He₂³⁺ at a bond length of 2, lowest πg state: a moment bootstrap for the energy, and which identities to add

An electron moves around two fixed nuclei on the z axis: A, of charge 2, at z = −1, and B, of charge 2, at z = 1. Its distances are a from A and b from B. E is the lowest level with angular momentum 1 about the z axis that is odd in z. In atomic units, without the constant Coulomb energy between A and B,
  H = −∇²/2 + V, with V = −2/a − 2/b.
A large variational calculation gives E ≈ −0.923814 (computed), and the continuum for this symmetry starts at 0. The task is to prove a lower bound without a basis set.

Use the prolate spheroidal coordinates λ = (a + b)/2 and μ = (a − b)/2, and let p = λ² − μ², so that λ ≥ 1, −1 ≤ μ ≤ 1 and V = −4λ/p. The lowest state is unique and has no nodes beyond those that its symmetry forces, so it is χ times a function of λ and μ that is even in μ, where χ = (x + iy)z. As ∇²χ = 0, ∇²(χf) = χΔf, where Δf = ∇²f + 2∇χ·∇f/χ. Then
  |∇λ|² = (λ² − 1)/p, |∇μ|² = (1 − μ²)/p, ∇λ·∇μ = 0, Δλ = 6λ/p − 2/(λp), Δμ = 2/(μp) − 6μ/p.

Let ψ be the lowest state, ⟨X⟩ the mean of X with weight |ψ|², and g = ∇ ln(ψ/χ). For any function f, ⟨f(H − E)⟩ = 0, which after integrating by parts reads
  ⟨f|g|²/2 + f(V − E) − Δf/4⟩ = 0.
For any vector field Y, integrating by parts gives
  ⟨Y·g + div Y/2⟩ = 0,
where div includes the weight |χ|², so that div(h∇v) = ∇h·∇v + hΔv. Here Y and ∇f must stay bounded near the charges, have no jumps, and grow at most like a power, so that no boundary term is left. The bootstrap keeps a few of these identities, forgets that they come from a wave function, and allows any probability distribution of the configuration and of g that satisfies them. The bound is the lowest energy of any allowed distribution. An identity that this distribution already satisfies can't improve it alone. One that it violates may not either, if other distributions tie with it. To prove a bound, add the identities with multipliers, so that f and Y become sums. Completing the square in g gives
  ⟨f(V − E) − Δf/4 + div Y/2 − |Y|²/(2f)⟩ ≤ 0, provided that f ≥ 0.
So if the function in these brackets is nowhere negative with E₀ in place of E, then (E − E₀)⟨f⟩ ≥ 0, and E ≥ E₀. “Proved” means that this was verified rigorously for all configurations by Bernstein subdivision. Proved bounds are rounded down, and the gaps and their percentages come from the bounds and E as printed. Limits are for ε → 0⁺, and a vanishing probability can still add to a mean that is large there. The distributions are rounded, so they meet even the kept identities only to within about 3% of their terms.

Each round scans a list of 26 simple identities for single additions, taking each f with its matching Y. It also looks for groups, by adding all the identities up to some degree and, if they gain, dropping the least useful in turn. It sets aside additions that gain too little, are numerically doubtful, or would bring more than 6 new identities or 17 in all. Of the rest it keeps the one with the largest estimate of ln(old gap/new gap)/(n + 1), even if another has a better bound. Here n is the number of identities added, and the gap is to the computed E. Any other additions shown are picked afterwards, and only if their bounds are worse and don't nearly tie. The tests on the distributions also come afterwards, and play no part in the choice.

Start with (1) and (2):
  (1) f = 1: ⟨|g|²⟩/2 − 4⟨λ/p⟩ − E = 0.
  (2) Y = ∇λ: ⟨∇λ·g⟩ + 3⟨λ/p⟩ − ⟨1/(λp)⟩ = 0.
With f = 1 and Y = 2∇λ, E ≥ −2 is proved, which leaves a gap of 1.1 to the computed E.
The allowed distribution with the lowest energy is about this one (computed), which no wave function has:
  probability 1 at λ = 1/ε + 1, μ = 0 (far away, in the midplane), with g = −2∇λ
  probability 2ε at λ = 1 + ε, μ = 1 (at B), with g = −2∇λ

Round 1. Some of the candidate identities, tested on this distribution with E = −2:
  (3) Y = μ∇μ: ⟨μ∇μ·g⟩ + 3⟨1/p⟩/2 − 7⟨μ²/p⟩/2 = 0.
    Here the left side is 0 + 1.50 − 3.50 ≈ −2.00.
  (4) f = λ: ⟨λ|g|²⟩/2 + ⟨1/(λp)⟩/2 − 3⟨λ/p⟩/2 − 4⟨λ²/p⟩ − E⟨λ⟩ = 0.
    Here the left side tends to +∞.
  (5) f = λ²: ⟨λ²|g|²⟩/2 + 3⟨1/p⟩/2 − 7⟨λ²/p⟩/2 − 4⟨λ³/p⟩ − E⟨λ²⟩ = 0.
    Here the left side tends to +∞.
  (6) Y = λ²∇λ: ⟨λ²∇λ·g⟩ + 4⟨λ³/p⟩ − 2⟨λ/p⟩ = 0.
    Here the left side tends to −∞.
Adding identities to those kept so far would give (computed):
  (3) and (4): E ≥ −0.98
  (5) and (6): E ≥ −1.13
Keep (3) and (4). Leaving one of them out would give, for example (computed):
  (4) alone: E ≥ −1.13
  (3) alone: E ≥ −1.33
With f = 1 + 0.14λ and Y = 2.08∇λ − 0.38μ∇μ, E ≥ −0.977 is proved, which leaves a gap of 0.053.
The allowed distribution with the lowest energy is about this one (computed), which no wave function has:
  probability 0.88 at λ = 2.72, μ = 0.91 (1.8 from B), with g = −1.51∇λ + 0.25∇μ
  probability 0.12 at λ = 1, μ = 0 (between A and B, in the midplane), with g = −1.82∇λ

Round 2. Some of the candidate identities, tested on this distribution with E = −0.977:
  (5) as above.
    Here the left side is 7.2 + 0.4 − 3.9 − 11.3 + 6.5 ≈ −1.1.
  (7) Y = λμ∇μ: ⟨λμ∇μ·g⟩ + 3⟨λ/p⟩/2 − 7⟨λμ²/p⟩/2 = 0.
    Here the left side is 0.01 + 0.73 − 1.06 ≈ −0.32.
  (8) Y = λ∇λ: ⟨λ∇λ·g⟩ + 7⟨λ²/p⟩/2 − 3⟨1/p⟩/2 = 0.
    Here the left side is −3.52 + 3.89 − 0.38 ≈ −0.01.
  (9) f = λ³: ⟨λ³|g|²⟩/2 + 3⟨λ/p⟩ − 6⟨λ³/p⟩ − 4⟨λ⁴/p⟩ − E⟨λ³⟩ = 0.
    Here the left side is 19.7 + 1.5 − 16.9 − 29.8 + 17.4 ≈ −8.1.
Adding identities to those kept so far would give (computed):
  (7): E ≥ −0.969
  (8): no gain (meaning under about 1% of what is left to gain)
  (5) and (9): E ≥ −0.936
Keep (5) and (9). Leaving one of them out would give, for example (computed):
  (5) alone: no gain
  (9) alone: no gain
With f = 1 + 1.257λ − 0.324λ² + 0.03λ³ and Y = 3.857∇λ − 0.667μ∇μ, E ≥ −0.9367 is proved, which leaves a gap of 0.013.
The allowed distribution with the lowest energy is about this one (computed), which no wave function has:
  probability 0.695 at λ = 2.18, μ = 0.73 (1.5 from B), with g = −1.54∇λ + 0.19∇μ
  probability 0.25 at λ = 4.2, μ = 1 (on the axis, 3.2 from B), with g = −1.38∇λ + 0.24∇μ
  probability 0.055 at λ = 1, μ = 0 (between A and B, in the midplane), with g = −1.96∇λ

Round 3. Some of the candidate identities, tested on this distribution with E = −0.9367:
  (10) f = μ²: ⟨μ²|g|²⟩/2 − 3⟨1/p⟩/2 + 7⟨μ²/p⟩/2 − 4⟨λμ²/p⟩ − E⟨μ²⟩ = 0.
    Here the left side is 0.63 − 0.35 + 0.36 − 1.02 + 0.58 ≈ 0.20.
  (11) Y = μ²∇λ: ⟨μ²∇λ·g⟩ + 3⟨λμ²/p⟩ − ⟨μ²/(λp)⟩ = 0.
    Here the left side is −0.852 + 0.763 − 0.044 ≈ −0.133.
  (8) as above.
    Here the left side is −3.52 + 3.86 − 0.35 ≈ −0.01.
  (7) as above.
    Here the left side is 0.023 + 0.716 − 0.891 ≈ −0.152.
Adding identities to those kept so far would give (computed):
  (10) and (11): E ≥ −0.9349
  (8): E ≥ −0.9352
  (7): E ≥ −0.9332
Keep (7). With f = 1 + 0.877λ − 0.22λ² + 0.02λ³ and Y = 3.164∇λ + (−0.376μ − 0.08λμ)∇μ, E ≥ −0.9333 is proved, which leaves a gap of 0.0095.
One more round was tried, but did not end in a better proved bound.

With 7 identities, the gap is 0.88% of the first one, and 1.0% of the binding energy.